The curvature of the energy in N for the Bose–Hubbard model on the complete graph of five sites

The bonds ⟨ij⟩ are 1–2, 1–3, 1–4, 1–5, 2–3, 2–4, 2–5, 3–4, 3–5, 4–5. N bosons have H = −Σ t(bᵢ†bⱼ + bⱼ†bᵢ) + Σ U nᵢ(nᵢ − 1)/2. With E(N) the lowest eigenvalue, is G = E(N + 1) + E(N − 1) − 2E(N) positive?
  (a) N = 4; t = 1; U = 8
  (b) N = 4; t = 1; U = 4

Bounds are rounded outwards (lower ones down, upper ones up). Percentages come from the rounded numbers as printed.

(a) Take N = 3. Use the symmetric wavefunction ψ of the N positions, labelled by the sites' occupations. A hop from a site with n bosons then carries a factor n. No off-diagonal element is positive, so by Perron–Frobenius some ground state is nonnegative and has every symmetry. Up to the site permutations (1 2 3 4 5) and (1 2), the amplitudes (with their weights) are ψ₁ on 30000 (5), ψ₂ on 21000 (60), ψ₃ on 11100 (60). The weight w counts the configurations that share an amplitude, times N!/Π nᵢ!. H is symmetric for the squared norm Σ wψ², and ⟨H⟩ = Σ wψ(Hψ)/Σ wψ². On the amplitudes, H acts as
  (Hψ)₁ = 24ψ₁ − 12ψ₂
  (Hψ)₂ = −ψ₁ + 3ψ₂ − 6ψ₃
  (Hψ)₃ = −6ψ₂ − 6ψ₃
For any positive ψ, the lowest level is a weighted average of the entry-by-entry ratios Hψ/ψ, as the overlap of ψ with that nonnegative ground state shows. So the least ratio is a lower bound (Barta), while ⟨H⟩ is an upper bound. ψ = (7, 19, 37) gives Hψ = (−60, −172, −336), with ratios of about −8.57, −9.05, −9.08. The least gives E(3) ≥ −336/37 ≥ −9.0811, and ⟨H⟩ = (−2100 − 196080 − 745920)/(245 + 21660 + 82140) ≤ −9.0739.

Take N = 4. The amplitudes (with their weights) are ψ₁ on 40000 (5), ψ₂ on 31000 (80), ψ₃ on 22000 (60), ψ₄ on 21100 (360), ψ₅ on 11110 (120). Now
  (Hψ)₁ = 48ψ₁ − 16ψ₂
  (Hψ)₂ = −ψ₁ + 21ψ₂ − 3ψ₃ − 9ψ₄
  (Hψ)₃ = −4ψ₂ + 16ψ₃ − 12ψ₄
  (Hψ)₄ = −2ψ₂ − 2ψ₃ − 4ψ₅
  (Hψ)₅ = −12ψ₄ − 4ψ₅
ψ = (1, 2, 3, 5, 10) gives Hψ = (16, −13, −20, −50, −100), with ratios of about 16, −6.5, −6.67, −10, −10. The least gives E(4) ≥ −10, and ⟨H⟩ = (80 − 2080 − 3600 − 90000 − 120000)/(5 + 320 + 540 + 9000 + 12000) ≤ −9.8605.

Take N = 5. The amplitudes (with their weights) are ψ₁ on 50000 (5), ψ₂ on 41000 (100), ψ₃ on 32000 (200), ψ₄ on 31100 (600), ψ₅ on 22100 (900), ψ₆ on 21110 (1200), ψ₇ on 11111 (120). Now
  (Hψ)₁ = 80ψ₁ − 20ψ₂
  (Hψ)₂ = −ψ₁ + 45ψ₂ − 4ψ₃ − 12ψ₄
  (Hψ)₃ = −2ψ₂ + 29ψ₃ − 6ψ₄ − 9ψ₅
  (Hψ)₄ = −2ψ₂ − 2ψ₃ + 20ψ₄ − 6ψ₅ − 6ψ₆
  (Hψ)₅ = −2ψ₃ − 4ψ₄ + 10ψ₅ − 8ψ₆
  (Hψ)₆ = −3ψ₄ − 6ψ₅ − ψ₆ − 2ψ₇
  (Hψ)₇ = −20ψ₆
ψ = (1, 2, 4, 6, 9, 17, 36) gives Hψ = (40, 1, −5, −48, −78, −161, −340), with ratios of about 40, 0.5, −1.25, −8, −8.67, −9.47, −9.44. The least gives E(5) ≥ −161/17 ≥ −9.4706, and ⟨H⟩ = (200 + 200 − 4000 − 172800 − 631800 − 3284400 − 1468800)/(5 + 400 + 3200 + 21600 + 72900 + 346800 + 155520) ≤ −9.2624.

Hence G ≥ −9.4706 − 9.0811 − 2·(−9.8605) = 1.1693 and G ≤ −9.2624 − 9.0739 − 2·(−10) = 1.6637, a range of 35% of the uncertified numerical value 1.407. So G > 0, and at any chemical potential μ strictly between −0.7794 and 0.3899, E − μN is lower at N = 4 than at 3 or 5.

(b) Take N = 3. Up to the site permutations (1 2 3 4 5) and (1 2), the amplitudes (with their weights) are ψ₁ on 30000 (5), ψ₂ on 21000 (60), ψ₃ on 11100 (60). Now
  (Hψ)₁ = 12ψ₁ − 12ψ₂
  (Hψ)₂ = −ψ₁ − ψ₂ − 6ψ₃
  (Hψ)₃ = −6ψ₂ − 6ψ₃
ψ = (13, 23, 33) gives Hψ = (−120, −234, −336), with ratios of about −9.23, −10.17, −10.18. The least gives E(3) ≥ −112/11 ≥ −10.1819, and ⟨H⟩ = (−7800 − 322920 − 665280)/(845 + 31740 + 65340) ≤ −10.1710.

Take N = 4. The amplitudes (with their weights) are ψ₁ on 40000 (5), ψ₂ on 31000 (80), ψ₃ on 22000 (60), ψ₄ on 21100 (360), ψ₅ on 11110 (120). Now
  (Hψ)₁ = 24ψ₁ − 16ψ₂
  (Hψ)₂ = −ψ₁ + 9ψ₂ − 3ψ₃ − 9ψ₄
  (Hψ)₃ = −4ψ₂ + 8ψ₃ − 12ψ₄
  (Hψ)₄ = −2ψ₂ − 2ψ₃ − 4ψ₄ − 4ψ₅
  (Hψ)₅ = −12ψ₄ − 4ψ₅
ψ = (5, 11, 14, 20, 29) gives Hψ = (−56, −128, −172, −246, −356), with ratios of about −11.2, −11.64, −12.29, −12.3, −12.28. The least gives E(4) ≥ −123/10 = −12.3, and ⟨H⟩ = (−1400 − 112640 − 144480 − 1771200 − 1238880)/(125 + 9680 + 11760 + 144000 + 100920) ≤ −12.2656.

Take N = 5. The amplitudes (with their weights) are ψ₁ on 50000 (5), ψ₂ on 41000 (100), ψ₃ on 32000 (200), ψ₄ on 31100 (600), ψ₅ on 22100 (900), ψ₆ on 21110 (1200), ψ₇ on 11111 (120). Now
  (Hψ)₁ = 40ψ₁ − 20ψ₂
  (Hψ)₂ = −ψ₁ + 21ψ₂ − 4ψ₃ − 12ψ₄
  (Hψ)₃ = −2ψ₂ + 13ψ₃ − 6ψ₄ − 9ψ₅
  (Hψ)₄ = −2ψ₂ − 2ψ₃ + 8ψ₄ − 6ψ₅ − 6ψ₆
  (Hψ)₅ = −2ψ₃ − 4ψ₄ + 2ψ₅ − 8ψ₆
  (Hψ)₆ = −3ψ₄ − 6ψ₅ − 5ψ₆ − 2ψ₇
  (Hψ)₇ = −20ψ₆
ψ = (2, 4, 5, 7, 9, 13, 19) gives Hψ = (0, −22, −66, −94, −124, −178, −260), with ratios of about 0, −5.5, −13.2, −13.43, −13.78, −13.69, −13.68. The least gives E(5) ≥ −124/9 ≥ −13.7778, and ⟨H⟩ = (−8800 − 66000 − 394800 − 1004400 − 2776800 − 592800)/(20 + 1600 + 5000 + 29400 + 72900 + 202800 + 43320) ≤ −13.6424.

Hence G ≥ −13.7778 − 10.1819 − 2·(−12.2656) = 0.5715 and G ≤ −13.6424 − 10.171 − 2·(−12.3) = 0.7866, a range of 30% of the numerical value 0.708. So G > 0, and at any chemical potential μ strictly between −2.0837 and −1.5122, E − μN is lower at N = 4 than at 3 or 5.